Gap of a frustration-free condensate with 4 modes

N bosons with annihilators a, b, c, d have the Hamiltonian H/N, where H = B₁†B₁ + B₂†B₂ + B₃†B₃ + B₄†B₄ + B₅†B₅ and
B₁ = a² − 4b²
B₂ = a² − c²
B₃ = 2ab − ac
B₄ = ab − 2d²
B₅ = b² − d²
Bound the least nonzero level Δ as N → ∞.

All bounds are rounded outwards (lower ones down, upper ones up). The percentage width comes from the printed bounds.

H is a sum of positive terms hᵢⱼ, one for each pair of particles. On monomials in the creation operators it acts by differentiation, and is an integer matrix. Two particles: H = [[4,0,0,−8,−2,0], [0,5,−2,0,0,−4], [0,−2,1,0,0,0], [−8,0,0,34,0,−2], [−2,0,0,0,2,0], [0,−2,0,−2,0,10]] on a²,ab,ac,b²,c²,d²; and H = 0 on any other pair. So a pair term has norm at most 36.153.

Upper bounds. A condensate φ on which every B vanishes has zero energy. Move one boson to an eigenvector of the weighted sum of ∇B∇Bᵀ/|φ|². That state is an eigenstate of H/N up to an error of order 1/√N, so each nonzero eigenvalue x is at least Δ. For example, by amplitudes a:b:c:d,
2:1:2:1 has [[33,−30,−16,−4], [−30,88,−8,−12], [−16,−8,20,0], [−4,−12,0,20]]/10, x(50x³ − 805x² + 3382x − 3880) = 0, so Δ ≤ 1.921.

Lower bounds. H² sums products of pair terms that coincide (≥ 0), share one particle (T) or are disjoint (R ≥ 0). If T + tR ≥ κH for n particles and some fixed t, averaging over the n-subsets of N particles gives T + tR(n − 3)/(N − 3) ≥ κH(N − 2)/(n − 2). For large N the left side is at most H², so Δ ≥ κ/(n − 2). For n = 3, κ is the least generalized eigenvalue away from the zero mode. On the classes of connected states on which H acts:
the 13 states connected to a³: κ = −4.036
a²d,abd,acd,b²d,c²d,d³: H = [[4,0,0,−8,−2,0], [0,5,−2,0,0,−12], [0,−2,1,0,0,0], [−8,0,0,34,0,−6], [−2,0,0,0,2,0], [0,−2,0,−2,0,30]], T = [[0,0,0,0,0,0], [0,16,0,16,0,−240], [0,0,0,0,0,0], [0,8,0,8,0,−120], [0,0,0,0,0,0], [0,−40,0,−40,0,600]], κ⁴(κ − 20) = 0, κ = 0
That proves nothing.

Lower bounds on Δ as n grows. Knabe's version uses only the n-particle gap ε and the pair term's norm, and the other columns are κ/(n − 2):
n | largest matrix | gap ε of H ≥ | Knabe (ε − 36.153)/(n − 2) | t = 0 | t = 1 | t = 100 | seconds
3 | 13 | 0.08096 | none | fails (≈ −4.0) | fails (≈ −4.0) | fails (≈ −4.0) | 0.02
4 | 22 | 0.2173 | none | fails (≈ −2.1) | fails (≈ −1.6) | fails (≈ −1.4) | 0.02
5 | 34 | 0.4344 | none | fails (≈ −1.4) | fails (≈ −0.43) | 0.625 | 0.03
7 | 70 | 1.08 | none | fails (≈ −0.56) | 0.0386 | 0.983 | 0.05
10 | 161 | 2.573 | none | fails (≈ −0.25) | 0.302 | 1.37 | 0.1
15 | 444 | 6.419 | none | fails (≈ −0.059) | 0.484 | 1.71 | 2

So 1.71 ≤ Δ ≤ 1.921, a width of 11% of the upper bound. A worst state (uncertified) at n = 15, t = 100 has mean composition 38:10:39:13%, against 40:10:40:10% for the best condensate above.